Sharing the field among bonds: the XYZ model in a field on an infinite decorated chain of three sites per cell

Each site has a spin ½ with Pauli matrices X, Y, Z, and a string is a product of these. H is the sum of h over all shifts of the site numbers by multiples of 3. Enclose the ground-state energy per cell, e₀, for
  (a) h = −4X₁X₂ − 2Y₁Y₂ + 4X₁X₄ − 2Y₁Y₄ + Z₁Z₄ − 3X₂X₃ − 2Y₂Y₃ + 4X₃X₄ + Y₃Y₄ − 6Z₁ − 4Z₂ − 6Z₃
  (b) h = 2X₁X₂ − Y₁Y₂ − 2X₁X₄ − Y₁Y₄ − Z₁Z₄ − 5X₂X₃ − Y₂Y₃ + Z₂Z₃ + 2X₃X₄ − 6Z₁ − 3Z₂ − 3Z₃
  (c) h = −18X₁X₂ − 2Y₁Y₂ − 10X₁X₄ − 2Y₁Y₄ − Z₁Z₄ − 19X₂X₃ − 3Y₂Y₃ − Z₂Z₃ − 7X₃X₄ + Y₃Y₄ + 2Z₃Z₄ − 15Z₁ − 12Z₂ − 9Z₃

Bounds are rounded outwards (lower ones down, upper ones up). Percentages come from the rounded numbers as printed.

(a) Giving each term its own lowest eigenvalue, e₀ ≥ −39. On one bond, ZZ = q = ±1 is conserved, so YY = −qXX and the second Z is q times the first. That leaves two anticommuting strings, so xXX + yYY + zZZ with fields −b and −b′ has the lowest level qz − √((x − qy)² + (b + qb′)²), listed below for q = 1 and then −1. Each site's field may be divided among its bonds so as to raise the total. Split h, up to shifts, into the left sides of
  −4X₁X₂ − 2Y₁Y₂ − 3Z₁ − (5/2)Z₂ ≥ min(−√(2² + (11/2)²), −√(6² + (1/2)²)) = −√145/2
  4X₁X₄ − 2Y₁Y₄ + Z₁Z₄ + Z₁ − (5/2)Z₄ ≥ min(1 − √(6² + (3/2)²), −1 − √(2² + (7/2)²)) = 1 − 3√17/2
  −3X₂X₃ − 2Y₂Y₃ − (3/2)Z₂ − (7/2)Z₃ ≥ min(−√(1² + 5²), −√(5² + 2²)) = −√29
  4X₃X₄ + Y₃Y₄ − (5/2)Z₃ − (3/2)Z₄ ≥ min(−√(3² + 4²), −√(5² + 1²)) = −√26
So e₀ ≥ 1 − 3√17/2 − √26 − √29 − √145/2 ≥ −21.6897.

For an upper bound, start from the uniform mixture with X₁X₂ = X₂X₃ = 1, X₃X₄ = −1, repeated every three sites. With c = cos θ and s = sin θ, U = exp(iθG/2) has U†PU = cP + i·sPG if P anticommutes with G. Apply U, with all its repeats, in turn for
  G = X₂Y₃, c₁ = 4/5, s₁ = 3/5
  G = X₁Y₂, c₂ = 4/5, s₂ = 3/5
  G = Y₁X₂, c₃ = 24/25, s₃ = 7/25
Only products of the fixed strings have nonzero means in the starting state, so ⟨X₁X₂⟩ = c₂c₃ = 96/125, ⟨Y₁Y₂⟩ = s₂s₃ = 21/125, ⟨X₁X₄⟩ = −c₃² = −576/625, ⟨Y₁Y₄⟩ = ⟨Y₂Y₃⟩ = ⟨Y₃Y₄⟩ = 0, ⟨Z₁Z₄⟩ = c₂²s₃² = 784/15625, ⟨X₂X₃⟩ = c₁c₂ = 16/25, ⟨X₃X₄⟩ = −c₁c₃ = −96/125, ⟨Z₁⟩ = c₂s₃ = 28/125, ⟨Z₂⟩ = s₂c₃ = 72/125, ⟨Z₃⟩ = s₁ = 3/5. This gives ⟨h⟩ = −4·(96/125) − 2·(21/125) + 4·(−576/625) + 784/15625 − 3·(16/25) + 4·(−96/125) − 6·(28/125) − 4·(72/125) − 6·(3/5) ≤ −19.2842.

Hence −21.6897 ≤ e₀ ≤ −19.2842, a gap of 12% of the trial energy's depth below the spectrum's mean (at 0). A ring of 12 sites gives −19.631 (uncertified).

(b) Term by term, e₀ ≥ −28. Split h, up to shifts, into the left sides of
  2X₁X₂ − Y₁Y₂ − 3Z₁ + (1/2)Z₂ ≥ min(−√(3² + (5/2)²), −√(1² + (7/2)²)) = −√61/2
  −2X₁X₄ − Y₁Y₄ − Z₁Z₄ − Z₁ ≥ min(−1 − √(1² + 1²), 1 − √(3² + 1²)) = −1 − √2
  −5X₂X₃ − Y₂Y₃ + Z₂Z₃ − (7/2)Z₂ − 3Z₃ ≥ min(1 − √(4² + (13/2)²), −1 − √(6² + (1/2)²)) = −1 − √145/2
  2X₃X₄ − 2Z₄ ≥ min(−√(2² + 2²), −√(2² + 2²)) = −2√2
So e₀ ≥ −2 − 3√2 − √61/2 − √145/2 ≥ −16.1686.

For an upper bound, take these blocks side by side (unnormalized, with Z = 1 on ↑), repeated every three sites:
  3|↑⟩ + |↓⟩ on site 1, with ⟨X₁⟩ = 3/5, ⟨Y₁⟩ = 0, ⟨Z₁⟩ = 4/5
  5|↑↑⟩ − 5|↑↓⟩ − 5|↓↑⟩ + 2|↓↓⟩ on sites 2 and 3, with ⟨X₂⟩ = ⟨X₃⟩ = −70/79, ⟨Y₂⟩ = 0, ⟨Z₂⟩ = ⟨Z₃⟩ = 21/79, ⟨X₂X₃⟩ = 70/79, ⟨Y₂Y₃⟩ = 30/79, ⟨Z₂Z₃⟩ = −21/79
A term's mean is the product of its parts' means in the blocks. This gives ⟨h⟩ = 2·(3/5)·(−70/79) − 2·(3/5)·(3/5) − (4/5)·(4/5) − 5·(70/79) − 30/79 − 21/79 + 2·(−70/79)·(3/5) − 6·(4/5) − 3·(21/79) − 3·(21/79) ≤ −14.9574.

Hence −16.1686 ≤ e₀ ≤ −14.9574, a gap of 8.1% of the trial energy's depth below the spectrum's mean (at 0). A ring of 12 sites gives −15.078.

(c) Term by term, e₀ ≥ −102. Split h, up to shifts, into the left sides of
  −18X₁X₂ − 2Y₁Y₂ − 6Z₁ − 6Z₂ ≥ min(−√(16² + 12²), −√(20² + 0²)) = −20
  −10X₁X₄ − 2Y₁Y₄ − Z₁Z₄ − 3Z₁ − 3Z₄ ≥ min(−1 − √(8² + 6²), 1 − √(12² + 0²)) = −11
  −19X₂X₃ − 3Y₂Y₃ − Z₂Z₃ − 6Z₂ − 6Z₃ ≥ min(−1 − √(16² + 12²), 1 − √(22² + 0²)) = −21
  −7X₃X₄ + Y₃Y₄ + 2Z₃Z₄ − 3Z₃ − 3Z₄ ≥ min(2 − √(8² + 6²), −2 − √(6² + 0²)) = −8
So e₀ ≥ −60.

Both values of q tie on every bond, as these fields are tuned to make a product state exact. With ⟨Z⟩ = 1/3 and ⟨X⟩ = 2√2/3 on every site, ⟨h⟩ = −54·(8/9) − 36·(1/3) = −60. The bounds meet, so e₀ = −60.